Ground state of 7 logarithmic charges on the interval (0, 1) beside 2 fixed charges

7 classical unit charges move on the interval (0, 1), with the pair energy −ln|x − x′|. Each also has the energy U(x) = −2 ln|x| − 3 ln|x − 1|, from a charge 2 fixed at 0 and a charge 3 fixed at 1. Find the lowest energy E₀, and how close small clusters come to it from below.

Bounds are rounded outwards (lower ones down, upper ones up). Gaps come from the printed bounds.

With the order fixed, every term is convex, so the energy lies above its tangent plane and a stationary point is that sector's minimum. Following Stieltjes, let y = Π(x − x_i). The force on x_i from the other mobile charges is y″/(2y′), and must equal U′ = −2/x − 3/(x − 1). So (x² − x)y″ + (10x − 4)y′ vanishes at all 7 zeros of y, and is a multiple of y. The leading power fixes the factor as 112.

The operator acts as x ↦ 10x − 4, x² ↦ 22x² − 10x, x³ ↦ 36x³ − 18x², x⁴ ↦ 52x⁴ − 28x³, x⁵ ↦ 70x⁵ − 40x⁴, x⁶ ↦ 90x⁶ − 54x⁵, x⁷ ↦ 112x⁷ − 70x⁶. Matching powers from the top, each coefficient is the one before times −35/11, −9/7, −2/3, −7/19, −1/5, −5/51, −1/28, so y is proportional to the shifted Jacobi polynomial 7106x⁷ − 22610x⁶ + 29070x⁵ − 19380x⁴ + 7140x³ − 1428x² + 140x − 5, with zeros at 0.079, 0.179, 0.303, 0.444, 0.589, 0.73, 0.857.

The energy needs only symmetric functions. The discriminant Π(x_i − x_j)² is 2⁻⁶·3⁶·5⁶·11⁻⁷·17⁻⁷·19⁻⁹, while |y(0)| = 2⁻¹·5·11⁻¹·17⁻¹·19⁻¹ and |y(1)| = 2⁻¹·3·17⁻¹·19⁻¹. So
E₀ = 8 ln 2 − 6 ln 3 − 5 ln 5 + 5.5 ln 11 + 8.5 ln 17 + 9.5 ln 19,
which lies between 56.149221 and 56.149222.

Cluster bounds, for comparison. Averaging over all subsets of m charges, E is 42/(m(m − 1)) times the mean energy of a subset in the weaker field tU, with t = (m − 1)/6. The same equation gives a subset's minimum. The last column is the gap per pair, relative to the unit coupling.
m | t | polynomial | best positions | minimum | factor | lower bound | gap
2 | 1/6 | 44x² − 40x + 5 | 0.15, 0.759 | 2.01296 | 21 | 42.272 | 66%
3 | 1/3 | 836x³ − 1140x² + 420x − 35 | 0.118, 0.443, 0.803 | 6.97299 | 7 | 48.810 | 35%
4 | 1/2 | 66x⁴ − 120x³ + 72x² − 16x + 1 | 0.101, 0.313, 0.578, 0.825 | 14.83634 | 7/2 | 51.927 | 20%
5 | 2/3 | 34276x⁵ − 77900x⁴ + 64600x³ − 23800x² + 3740x − 187 | 0.091, 0.246, 0.444, 0.652, 0.84 | 25.63915 | 21/10 | 53.842 | 11%
6 | 5/6 | … | 0.084, 0.206, 0.36, 0.53, 0.699, 0.85 | 39.40479 | 7/5 | 55.166 | 4.7%